Order of two Bloch levels at k = (1, 0) in a centred rectangular lattice with plane group c2mm

A particle in the infinite continuum has H = −∇² + V, with

V = 2 C₁ − C₂
C₁ = cos x cos y
C₂ = cos 2x cos 2y

The coordinates are the phases bᵢ·r of the conventional cell's reciprocal basis, so ∇² = ∂x² + 2∂y², with energies in units of ħ²b₁²/2m. Reciprocal vectors G = (h, j) have integer entries with h + j even, and |G|² = h² + 2j².

At Bloch vector k = (1, 0), sector A is even under (x, y) → (x, −y), and odd under (−x, y). Sector B is even under (−x, y) and (x, −y). Bound their lowest levels, E_A and E_B, and Δ = E_B − E_A.

Bounds are rounded outwards (lower ones down, upper ones up). Percentages, and bounds on Δ for this V, come from the printed numbers.

Term by term, V ≥ v = −(2×1 + 1×1) = −3.

Sector A has symmetrized waves of kinetic energy 1, 6, 9, …, of which seven are needed.

function | kinetic energy t | mean square
f₁ = sin x | 1 | 1/2
f₂ = sin 2x cos y | 6 | 1/4
f₃ = sin 3x | 9 | 1/2
f₄ = sin x cos 2y | 9 | 1/4
f₅ = sin 3x cos 2y | 17 | 1/4
f₆ = sin 4x cos y | 18 | 1/4
f₇ = sin 4x cos 3y | 34 | 1/4

C₁f₁ = (1/2) f₂
C₂f₁ = −(1/2) f₄ + (1/2) f₅
Vf₁ = f₂ + 0.5 f₄ − 0.5 f₅
C₁f₂ = (1/4) f₁ + (1/4) f₃ + (1/4) f₄ + (1/4) f₅
C₂f₂ = (1/4) f₆ + (1/4) f₇
Vf₂ = 0.5 f₁ + 0.5 f₃ + 0.5 f₄ + 0.5 f₅ − 0.25 f₆ − 0.25 f₇

So f₁ has energy θ = 1, and squared couplings (after normalization) w₂ = 1²/2 = 0.5, w₄ = 0.5²/2 = 0.125 and w₅ = 0.5²/2 = 0.125. Orthogonal to f₁ and f₂, H ≥ t + v ≥ 9 − 3 = 6. So E = 0.871 is a lower bound if the Schur complement of H − E on f₁ and f₂ is nonnegative. Each other function lowers that by at most the product of its couplings over t + v − E, which leaves 1/2 × [[a, b], [b, c]], with
a = 0.129 − 0.125/5.129 − 0.125/13.129 ≥ 0.0951
c = 2.5645 − 0.375/5.129 − 0.125/13.129 − 0.03125/14.129 − 0.03125/30.129 ≥ 2.4786
|b| = |0.5 − 0.125/5.129 + 0.125/13.129| ≤ 0.4852
As a > 0 and ac ≥ b², E_A ≥ 0.871. From above, f₁ + u f₂ has energy (1 + u + 3 u²)/(1 + 0.5 u²), and u = −0.2 gives E_A ≤ 0.902.

Sector B starts at t = 1, 2, 6, …, of which six are needed.

function | t | mean square
g₁ = cos x | 1 | 1/2
g₂ = cos y | 2 | 1/2
g₃ = cos 2x cos y | 6 | 1/4
g₄ = cos x cos 2y | 9 | 1/4
g₅ = cos 3x cos 2y | 17 | 1/4
g₆ = cos 2x cos 3y | 22 | 1/4

C₁g₁ = (1/2) g₂ + (1/2) g₃
C₂g₁ = (1/2) g₄ + (1/2) g₅
Vg₁ = g₂ + g₃ − 0.5 g₄ − 0.5 g₅
C₁g₂ = (1/2) g₁ + (1/2) g₄
C₂g₂ = (1/2) g₃ + (1/2) g₆
Vg₂ = g₁ − 0.5 g₃ + g₄ − 0.5 g₆

Here θ = 1, and w₂ = 1² = 1, w₃ = 1²/2 = 0.5, w₄ = 0.5²/2 = 0.125 and w₅ = 0.5²/2 = 0.125. Keeping g₁ and g₂, with E = 0.08 below 6 − 3:
a = 0.92 − 0.5/2.92 − 0.125/5.92 − 0.125/13.92 ≥ 0.718
c = 1.92 − 0.125/2.92 − 0.5/5.92 − 0.125/18.92 ≥ 1.786
|b| = |1 + 0.25/2.92 + 0.25/5.92| ≤ 1.128
As a > 0 and ac ≥ b², E_B ≥ 0.08. From above, g₁ + u g₂ has energy (1 + 2 u + 2 u²)/(1 + u²), and u = −0.62 gives E_B ≤ 0.39.

So far −0.822 ≤ Δ ≤ −0.481, which already puts B lower. Now let P project on a sector's n functions of least kinetic energy, listed above or not. Ritz's upper bound ignores the rest. Schur's lower bound keeps the couplings to them, but lowers V to −3 among them. Aronszajn's lowers W = V + 3 ≥ 0 to WP(PWP)⁻¹PW, and also bounds the second level, which Temple's inequality needs.

sector | n | Ritz (upper) | Schur | Aronszajn | Temple | (upper − best lower)/splitting | time
A | 1 | 1.00 | 0.74 | 0.76 | 0.68 | 35% | 2 ms
A | 4 | 0.892 | 0.877 | 0.877 | 0.854 | 2.2% | 2 ms
A | 10 | 0.880200 | 0.880121 | 0.880122 | 0.879715 | 0.011% | 2 ms
A | 24 | 0.88012852 | 0.88012851 | 0.88012851 | 0.88012847 | 1.5×10⁻⁶% | 3 ms
B | 1 | 1.00 | −1.44 | −1.14 | −9.74 | 314% | 3 ms
B | 3 | 0.274 | 0.166 | 0.176 | −0.040 | 14% | 3 ms
B | 8 | 0.2011 | 0.1978 | 0.1979 | 0.1752 | 0.47% | 3 ms
B | 19 | 0.19827770 | 0.19827679 | 0.19827680 | 0.19825668 | 0.00013% | 4 ms

Hence −0.68185172 ≤ Δ ≤ −0.68185081, and B is lower. Among all the levels at this k (uncertified), E_A is band 2 and E_B is band 1.

First-order perturbation theory gives Δ = 0, missing the splitting. Second order gives 1 − 0.5/5 − 0.125/8 − 0.125/16 ≈ 0.8766 for A, which is provably too low, by about 0.52% of |Δ|. For B it gives 1 − 1/1 − 0.5/5 − 0.125/8 − 0.125/16 ≈ −0.1234, which is provably too low, by about 47% of |Δ|.

By Hellmann–Feynman, ⟨C⟩ is a level's slope in that term's amplitude. Every term has mean 0 in f₁ and g₁. The means in the converged states are uncertified, and the last column is proved.

term | mean in state A | in state B | Δ without the term
C₁ | −0.10 | −0.57 | [−0.000001, 0.000001]
C₂ | 0.04 | 0.12 | [−0.604, −0.603]